A Delsarte–Yudin test of a cyclic code of length 6 and dimension 4 over GF(2) as a ground state of −r on S⁵

N = 16 classical particles lie on the unit sphere in ℝ⁶, and r is the chord between two. The energy E sums −r over all 120 pairs, and E₀ is its minimum. The candidate is the sequences of length 6 over GF(2) that obey the linear recurrence with characteristic polynomial z⁴ + z³ + z + 1, with each symbol replaced by ±1 and the whole vector normalized.

Bounds are rounded outwards (lower ones down, upper ones up). Unlike other decimals, differences from a bound (also as percentages) use its printed value.

Words that differ in w places have the inner product 1 − (1/3)w. The code is linear, and listing it gives each word's partners as 3 at w = 2, 8 at w = 3, 3 at w = 4, 1 at w = 6.

With t = x·y = 1 − r²/2, a pair has f(t) = −(2 − 2t)^(1/2). The zonal polynomials of S⁵ are P₁ = t, P₂ = (6t² − 1)/5, P₃ = (8t³ − 3t)/5, P₄ = (80t⁴ − 48t² + 3)/35, … Decimals are calculated from unrounded values, and then rounded.
t | partners n | f | P₂ | P₃ | P₄
−1 | 1 | −2 | 1 | −1 | 1
−1/3 | 3 | −1.6329932 | −1/15 | 19/135 | −109/2835
0 | 8 | −1.4142136 | −1/5 | 0 | 3/35
1/3 | 3 | −1.1547005 | −1/15 | −19/135 | −109/2835
So E/N = ½ Σ n f = −10.838395. The candidate's structure factors S_k = 1 + Σ n P_k are S₁ = 0, S₂ = 0, S₃ = 0, S₄ = 464/189, so it's a 3-design. Any configuration's S_k are sums of squares, and for h = Σ c_k P_k,
2E/N = 16c₀ − h(1) + Σ n (f − h) + Σ_(k≥1) c_k S_k.
A bound needs h ≤ f and c₁, c₂, … ≥ 0.

Interpolating f at its own −1, −1/3, −1/3, 0, 0, 1/3, 1/3 gives Newton coefficients −2, 0.55051026, 0.092793268, 0.039105821, 0.022108759, 0.019165088, 0.018907357, and h = −1.3805495 + 0.74844914 P₁ + 0.18219675 P₂ + 0.078148702 P₃ + 0.034348164 P₄ + 0.012942678 P₅ + 0.0035451294 P₆. It proves E₀/N ≥ −10.88394, and misses the candidate by (c₄S₄ + c₆S₆)/2 ≈ 0.0455.

In an ideal 3-design, the 15 partners would have Σt = −1, Σt² = 5/3, Σt³ = −1. Gauss quadrature puts them at the roots of 27t² + 15t − 2, with weights 3.43, 11.57. The divided differences of f at −2/3, −2/3, 1/9, 1/9 are
order 0: −1.8257419, −1.8257419, −1.3333333, −1.3333333
order 1: 0.54772256, 0.63309668, 0.75
order 2: 0.10976672, 0.15030427
order 3: 0.05211971
Newton's products expand as
t + 2/3 = 2/3 + P₁
(t + 2/3)² = 11/18 + (4/3) P₁ + (5/6) P₂
(t + 2/3)²(t − 1/9) = 25/162 + (145/216) P₁ + (55/54) P₂ + (5/8) P₃
So h = −1.3854707 + 0.72906596 P₁ + 0.14455716 P₂ + 0.032574819 P₃. The slack f − h = (t + 2/3)²(t − 1/9)² f⁽⁴⁾(ξ)/24 is nonnegative, like every derivative of f. Hence E₀/N ≥ (16c₀ − h(1))/2 ≈ (16 × (−1.3854707) − (−0.479273))/2, and
−10.84413 ≤ E₀/N ≤ −10.83839.

These bounds differ by 0.00574, which is 1.2% of the 0.491 saved over random positions. Of the slack, 22.3% comes from t = −1, 14.4% from t = −1/3, 11.8% from t = 0 and 51.5% from t = 1/3. The candidate is not a ground state: numerical descent reaches a verified E/N ≤ −10.84099, which is below the candidate's E/N by 0.00260, or 45% of the gap. So −10.84413 ≤ E₀/N ≤ −10.84099.

Lower degrees give −10.96 (degree 1, contacts at −0.067) and −10.859 (degree 2, contacts at −1, 0.048).